Three strictly correlated electrons in a dot of 11 squares

In the continuous plane, the density ρ is constant on unit squares, listed with their lowest corners: A (1,0) 0.2, B (2,0) 0.15, C (0,1) 0.5, D (1,1) 0.35, E (0,2) 0.3, F (1,2) 0.35, G (2,2) 0.45, H (1,3) 0.2, J (2,3) 0.25, K (0,4) 0.1, L (1,4) 0.15. Pairs at distance d repel with w = 1/d. V is the least mean repulsion of any plan, a joint distribution of the 3 positions with density ρ.

Bounds on V are rounded outwards (lower ones down, upper ones up). Gaps come from the printed numbers.

With ∫rρ = (4.45, 6.9) and ∫r²ρ = 28.30, the mean d² of a pair is at most (28.30 − 67.41/3) = 5.83, which would need a fixed centre of mass. As w is falling and convex in d², V ≥ 1.242.

A plan on cell centres becomes a continuous one, with the same distances, when all particles slide together across their cells. This one gives V ≤ 1.554:
probability | cells | d² | repulsion, rounded
0.1 | AEG | 5, 5, 4 | 0.4472 + 0.4472 + 0.5000 = 1.3944
0.1 | AFL | 4, 16, 4 | 0.5000 + 0.2500 + 0.5000 = 1.2500
0.15 | BCF | 5, 5, 2 | 0.4472 + 0.4472 + 0.7071 = 1.6015
0.05 | CDH | 1, 5, 4 | 1.0000 + 0.4472 + 0.5000 = 1.9472
0.1 | CFJ | 2, 8, 2 | 0.7071 + 0.3536 + 0.7071 = 1.7678
0.15 | CGH | 5, 5, 2 | 0.4472 + 0.4472 + 0.7071 = 1.6015
0.05 | CGL | 5, 10, 5 | 0.4472 + 0.3162 + 0.4472 = 1.2106
0.05 | DEG | 2, 2, 4 | 0.7071 + 0.7071 + 0.5000 = 1.9142
0.15 | DEJ | 2, 5, 5 | 0.7071 + 0.4472 + 0.4472 = 1.6015
0.1 | DGK | 2, 10, 8 | 0.7071 + 0.3162 + 0.3536 = 1.3769

For a lower bound, take any plan and round each coordinate up or down at random, independently and without bias, to a mesh of spacing h. That adds a variance of h²/6 on average, so if w″ ≤ κ the repulsion rises by at most κh²/6 for each pair and axis, or κh² in all. Lowering 1/d to (3c² − d²)/(2c³) for d < c makes κ = 2/c³. Whatever the plan, each cell's weight goes equally to its corners, giving node occupations m. So for any potential u on the nodes, the rounded plan costs at least the mesh bound, Σmu + min(repulsion − Σu), minimized over all their configurations. For h = 1 and c = 2.3, with an optimal u rounded:
y = 0, x = 1, 2, 3: m = 0.05, 0.0875, 0.0375; u = 0.208, 0.208, 0.105
y = 1, x = 0, 1, 2, 3: m = 0.125, 0.2625, 0.175, 0.0375; u = 0.286, 0.456, 0.456, 0.279
y = 2, x = 0, 1, 2, 3: m = 0.2, 0.375, 0.2875, 0.1125; u = 0.381, 0.59, 0.58, 0.381
y = 3, x = 0, 1, 2, 3: m = 0.075, 0.2125, 0.3125, 0.175; u = 0.312, 0.508, 0.51, 0.331
y = 4, x = 0, 1, 2, 3: m = 0.025, 0.1125, 0.15, 0.0625; u = 0.164, 0.262, 0.263, 0.145
y = 5, x = 0, 1, 2: m = 0.025, 0.0625, 0.0375; u = 0, 0.056, 0.056
Rounded down, Σmu is 1.2216 and the minimum is 0.0335, with particles at (2, 1), (0, 2) and (2, 4).

Finer meshes, with upper bounds from sliding plans across cells of side h (the best of which stands for V in gap/V), give
h | nodes | c | mesh bound | κh², rounded up | V ≥ | V ≤ | gap/V | time
1 | 22 | 2.3 | 1.255 | 0.165 | 1.090 | 1.554 | 33% | 0.03 s
1/2 | 65 | 2 | 1.342 | 0.063 | 1.279 | 1.432 | 11% | 0.08 s
1/3 | 130 | 1.9 | 1.365 | 0.033 | 1.332 | 1.419 | 6.2% | 0.2 s
1/4 | 217 | 1.8 | 1.380 | 0.022 | 1.358 | 1.414 | 4.0% | 1 s
1/6 | 457 | 1.7 | 1.3930 | 0.0114 | 1.3816 | 1.4097 | 2.0% | 9 s

Averages over the finest plan (uncertified):
one electron in | the others' centre | nearest neighbour
A, around (1.5, 0.5) | (1.7, 2.8) | 2.0
B, around (2.5, 0.5) | (1.2, 2.5) | 2.3
C, around (0.5, 1.5) | (1.8, 2.8) | 1.8
D, around (1.5, 1.5) | (1.4, 2.8) | 1.8
E, around (0.5, 2.5) | (2.0, 2.0) | 1.8
F, around (1.5, 2.5) | (1.5, 2.1) | 1.8
G, around (2.5, 2.5) | (1.0, 2.3) | 1.8
H, around (1.5, 3.5) | (1.5, 1.5) | 1.9
J, around (2.5, 3.5) | (1.1, 1.7) | 2.0
K, around (0.5, 4.5) | (1.6, 2.0) | 2.7
L, around (1.5, 4.5) | (1.3, 1.8) | 2.3